Enclosing the natural occupation numbers of sorbic acid

Sorbic acid, C₆H₈O₂, has the SMILES C/C=C/C=C/C(=O)O, whose order numbers its heavy atoms. Its heavy atoms are held planar, with these (x, y, z) in Å and their images under x → −x: C1 (0, 0.01, 3.30), C2 (0, 0.51, 1.89), C3 (0, −0.27, 0.79), C4 (0, 0.26, −0.56), C5 (0, −0.50, −1.68), C6 (0, 0.13, −3.01), O7 (0, 1.32, −3.25), O8 (0, −0.80, −4.00), H on C1 (0, −1.09, 3.34), H on C1 (0.88, 0.37, 3.85), H on O8 (0, −0.30, −4.84). The other hydrogens lie on the outer bisectors, with C–H = 1.09 Å. π means odd in x. Ĥ is the Coulomb Hamiltonian of 8 of its 10 valence π electrons (52 electrons in all are frozen) in 8 orbitals: π₂² π₃² π₄² π₅² of Hartree–Fock (RHF) in 6-31G, and the 4 virtual π combinations closest to the STO-3G space. Its rounded integrals define a finite-basis problem, not the continuum one. Energies are in mEh, with totals counted from E(RHF) = −381.416 Eh. The Fock levels are π₂ −583 (49% on C1), π₃ −482 (45% on O8), π₄ −446, π₅ −327 (32% on C5), π₆ 136 (27% on C4), π₇ 276 (31% on C6), π₈ 383 (29% on C4) and π₉ 659 (49% on H). Percentages are uncertified weights of orbitals on atoms (all H together) and, below, of vectors in excitations i → a of the RHF determinant (only the largest are listed).

ψ is the lowest of 1764 ¹A′ states (in Cs), and n₁ ≥ … ≥ n₈ are the eigenvalues of its spin-summed one-electron density matrix. Given sharp floors L under its energy and β under the next level, bound them from the energies E and occupations of trial states φ: the normalized Møller–Plesset wavefunctions through a given order. Bounds are rounded outwards. Widths are taken from the printed bounds; other table entries, intermediate steps and diagnostics use unrounded values.

As an exception, sums of occupations come from their rounded bounds. The margin (±) from Weyl's inequality is rounded up.

The second ¹A′ level (24% π₄ → π₆), rounded down, is β = 234. A verified Cholesky factorization of Ĥ − β plus a rank-one term proves that only ψ lies below it (this step needs the whole matrix, and is not timed below). A converged Temple bound gives L ≈ −73.133. By Eckart, the angle between φ and ψ has sin²θ ≤ (E − L)/(β − L). Half of any orbital's occupation is a probability, sin²α, and no measurement separates two states by more than their angle, so α moves by at most θ. By min–max this holds for each n_k.

Order 2 lies 3.8534 above L, so θ ≤ arcsin √(3.8534/307.133) ≈ 0.1123. Its n₅ = 0.0600 has α = 0.1741, so ψ's lies between 2 sin²(0.1741 − θ) and 2 sin²(0.1741 + θ), in [0.007, 0.160]. Its n₄ = 1.9442 has α = 1.4030, so ψ's lies between 2 sin²(1.4030 − θ) and 2 sin²(1.4030 + θ), in [1.847, 1.994]. Weyl's inequality with the trace distance gives only n₅ = 0.0600 ± 0.225, which does not even prove it positive. The last column divides by the uncertified true n₅ = 0.100.
φ | dimension | ms to find φ | E − L | θ ≤ | true θ (uncertified) | n₄ of φ | of ψ | n₅ of φ | of ψ | width/n₅
RHF | 1 | <0.1 | 73.1 | 0.510 | 0.31 | 2 | [1.523, 2] | 0 | [0, 0.477] | 4.8
order 1 | 153 | 3 | 14.8 | 0.222 | 0.15 | 1.9729 | [1.780, 2] | 0.0289 | [0, 0.225] | 2.2
order 2 | 1195 | 5 | 3.85 | 0.113 | 0.082 | 1.9442 | [1.847, 1.994] | 0.0600 | [0.007, 0.160] | 1.5
order 3 | 1747 | 7 | 1.06 | 0.0588 | 0.043 | 1.9261 | [1.875, 1.964] | 0.0794 | [0.039, 0.132] | 0.93
order 4 | 1764 | 9 | 0.287 | 0.0306 | 0.021 | 1.9159 | [1.889, 1.939] | 0.0900 | [0.066, 0.118] | 0.52
order 6 | 1764 | 12 | 0.0202 | 0.00811 | 0.0056 | 1.9079 | [1.900, 1.915] | 0.0982 | [0.091, 0.106] | 0.15
order 8 | 1764 | 14 | 0.00160 | 0.00228 | 0.0018 | 1.9060 | [1.9041, 1.9080] | 0.0999 | [0.0979, 0.1020] | 0.041

With order 8's θ ≤ 0.00228:
occupation | φ's natural orbital | in φ | α | in ψ
n₁ | 94% π₂ | 1.9893 | 1.4976 | [1.9886, 1.9900]
n₂ | 95% π₃ | 1.9741 | 1.4567 | [1.9730, 1.9751]
n₃ | 92% π₄ | 1.9426 | 1.4006 | [1.9410, 1.9442]
n₄ | 98% π₅ | 1.9060 | 1.3523 | [1.9041, 1.9080]
n₅ | 81% π₆ | 0.0999 | 0.2254 | [0.0979, 0.1020]
n₆ | 56% π₈ | 0.0520 | 0.1620 | [0.0505, 0.0535]
n₇ | 45% π₇ | 0.0255 | 0.1131 | [0.0244, 0.0266]
n₈ | 99% π₉ | 0.0106 | 0.0728 | [0.0099, 0.0113]

The weak occupations, from n₅ on, add up to [0.182, 0.194], while 8 less the others gives [0.182, 0.194]. Between 0.02 and 1.98, a common rule for choosing active orbitals, lie n₂ to n₇, and provably no others. Lowering L by 0.1 would widen n₅ to [0.084, 0.117], by 1 to [0.056, 0.156] and by 10 to [0.004, 0.310].

Varying C5–C6 (moving its two sides rigidly), with new orbitals, order 8 gives:
C5–C6 | E − L | β − L | θ ≤ | n₄ of φ | of ψ | n₅ of φ | of ψ
1.30 Å | 0.00239 | 286 | 0.00290 | 1.9094 (π₅) | [1.9069, 1.9118] | 0.0973 (π₆) | [0.0948, 0.0999]
1.47 Å | 0.00160 | 307 | 0.00228 | 1.9060 (π₅) | [1.9041, 1.9080] | 0.0999 (π₆) | [0.0979, 0.1020]
1.60 Å | 0.00137 | 312 | 0.00210 | 1.9036 (π₅) | [1.9018, 1.9055] | 0.1018 (π₆) | [0.0999, 0.1037]
1.80 Å | 0.00124 | 316 | 0.00199 | 1.9004 (π₅) | [1.8987, 1.9022] | 0.1042 (π₆) | [0.1024, 0.1061]